Local-energy lower bounds in the Pᵉ sector of charges −1, −1, +4 with masses 6, 1, 1

Particles 1, 2 and 3 have charges −1, −1, +4 and masses 6, 1, 1, and move in continuous space. With ħ = 1,
H = p₁²/12 + p₂²/2 + p₃²/2 − 4/r₁ − 4/r₂ + 1/r₁₂,
where r₁ and r₂ are measured from particle 3 and p₃ = −p₁ − p₂.
The Pᵉ sector has L = 1 and even parity. It has no s orbitals, so its continuum starts at E∞ = −12/7, the 2p energy of the pair (1, 3), whose reduced mass is 6/7. Bound the bottom E₁ of its spectrum from below without knowing any higher level, with gaps relative to the binding energy B = E∞ − E₁.

Bounds and the final range are rounded outwards (lower ends down, upper ends up). Gaps come from the printed numbers.

Barta's inequality. Every function of the sector with L_z = 1 is A times a function of r₁, r₂, r₁₂, with wⱼ = xⱼ + iyⱼ and A = w₁z₂ − z₁w₂. Take φ = N exp(−S) with N = A, which needn't be normalizable. Writing ψ = φf gives ⟨H⟩ = ∫ |φ|² Σᵢ|∇ᵢf|²/(2mᵢ) + ⟨Hφ/φ⟩, so E₁ is at least the infimum of the local energy Hφ/φ = V + Σᵢ(ΔᵢS − |∇ᵢS|² + 2∇ᵢS·∇ᵢN/N)/(2mᵢ), as the kinetic energy annihilates N. The poles of the potential V cancel if S's slope in each distance is exactly that pair's reduced mass times its attraction, divided by 1 plus the order of N's zero where that pair meets, here (6/7) × 4/2, 0.5 × 4/2 and −(6/7) × 1/2. That gives S₀ = (12/7)r₁ + r₂ − (3/7)r₁₂ and, with θᵢ the angle at particle i,
Hφ/φ = −79/28 + (6/49) cos θ₁ + (3/7) cos θ₂ − (12/7) cos θ₃.
This is least on a straight line, since a stationary triangle would need all three cosines' coefficients to share a strict sign. With particle 1, 2 or 3 in the middle it is −829/196, −949/196 or −109/196, so E₁ ≥ −949/196. Dropping the repulsion and p₃² gives −14, which is worse. From above, 140 Hylleraas terms give E₁ ≤ −2.51087, which sets the scale B ≈ 0.7966.

Cubic corrections. Take S = S₀ + P/(ℓ² + r₁² + r₂²) with ℓ = 3, where the cubic P leaves those slopes unchanged wherever two particles meet. Hφ/φ is concave in P, so the best P solves a convex problem. Its terms were dropped one at a time, always the one least missed on a sample of triangles. The table admits them in the reverse order, and gives the best bound so far:
term added | E₁ ≥ | gap/B
r₁₂² | −949/196 | 2.9
r₁(r₂² − r₁₂²) | −4.24 | 2.2
r₂³ | −3.81 | 1.6
r₁³ | −3.68 | 1.5
[r₁r₂(r₁ + r₂ − r₁₂) + r₁₂(r₁² + r₂²)/2] | −3.65 | 1.4
r₁₂³ | −3.6 | 1.4
r₂(r₁² − r₁₂²) | −3.074 | 0.71
r₁² | −2.999 | 0.61
r₂² | −2.965 | 0.57
r₁₂(r₁² − r₂²) | −2.944 | 0.54
With all the terms, ℓ = 1 gives −3.127, ℓ = 8 gives −3.376 and ℓ = 20 gives −4.11.

Certificates. Clearing denominators turns Hφ/φ − E into a polynomial of degree 11, and its Bernstein coefficients are checked to be nonnegative on boxes of size and shape that cover all triangles, however large. With P's coefficients rounded, which can cost a little,
P = 2.5r₁₂² − 0.26r₂³ − 0.22r₁(r₂² − r₁₂²) proves E₁ ≥ −3.82;
P = 3r₁₂² − 1.2r₁³ − 0.95r₂³ − 0.72r₁₂³ − 0.87r₁(r₂² − r₁₂²) − 0.9r₂(r₁² − r₁₂²) + 1.3[r₁r₂(r₁ + r₂ − r₁₂) + r₁₂(r₁² + r₂²)/2] proves E₁ ≥ −3.098;
P = 1.5r₁² + 0.52r₂² + 2.7r₁₂² − 1.1r₁³ − 0.75r₂³ − 0.55r₁₂³ − 0.67r₁(r₂² − r₁₂²) − 0.8r₂(r₁² − r₁₂²) + 0.95[r₁r₂(r₁ + r₂ − r₁₂) + r₁₂(r₁² + r₂²)/2] proves E₁ ≥ −2.988. On a few triangles, the local energy of S₀ compares as follows with that for the last P, whose three parts use the unrounded slopes:
r₁, r₂, r₁₂ | Hφ/φ for S₀ | S's three slopes | V | terms linear in S | quadratic term | Hφ/φ
1, 2, 3 | −0.56 | 1.74, 0.718, 0.675 | −5.67 | 5.56 | −1.98 | −2.09
1, 5, 4 | −4.23 | 1.75, 0.0949, 0.719 | −4.55 | 4.55 | −2.13 | −2.13
1, 5, 6 | −0.56 | 1.79, 0.124, 0.618 | −4.63 | 4.39 | −2.15 | −2.39
2, 1, 1 | −4.84 | 1.32, 0.996, 0.179 | −5.00 | 5.93 | −3.20 | −2.27
2, 10, 10 | −2.56 | 1.77, 0.0859, 0.511 | −2.30 | 2.17 | −2.06 | −2.19
3, 4, 5 | −2.41 | 1.21, 0.376, 0.699 | −2.13 | 1.27 | −1.57 | −2.43
5, 2, 4 | −3.96 | 0.535, 1.06, 0.600 | −2.550 | 2.695 | −1.728 | −1.583
6, 8, 10 | −2.41 | 1.13, 0.424, 0.482 | −1.067 | 0.555 | −1.272 | −1.784

What holds the cubic bound down at ℓ = 3. The dual optimum (uncertified) is a distribution over the triangles where Hφ/φ is least. Each row merges nearby triangles and shows the heaviest:
weight | r₁, r₂, r₁₂
58% | 1.54, 2.27, 2.84
14% | 0.970, 0.970, ≈ 0 (flat)
13% | 0.41, 1.88, 1.47 (flat)
10% | infinitely large, as 1.00 : 1.00 : ≈ 0 (flat)
2% | 1.60, ≈ 0, 1.60 (flat)
2% | infinitely large, as 1.00 : ≈ 0 : 1.00 (flat)
1% | all others

Higher degrees. Take S = S₀ + P/(ℓ² + r₁² + r₂²)ⁿ, with P of degree 2n + 1 and ℓ from a coarse scan:
n | coefficients | ℓ | E₁ ≥ | gap/B | seconds
1 | 10 | 3 | −2.944 | 0.54 | 0.6
2 | 40 | 2 | −2.5514 | 0.051 | 5
3 | 98 | 2 | −2.51544 | 0.0057 | 40
So −2.51544 ≤ E₁ ≤ −2.51087. The binding energy lies between 0.79658 and 0.80116.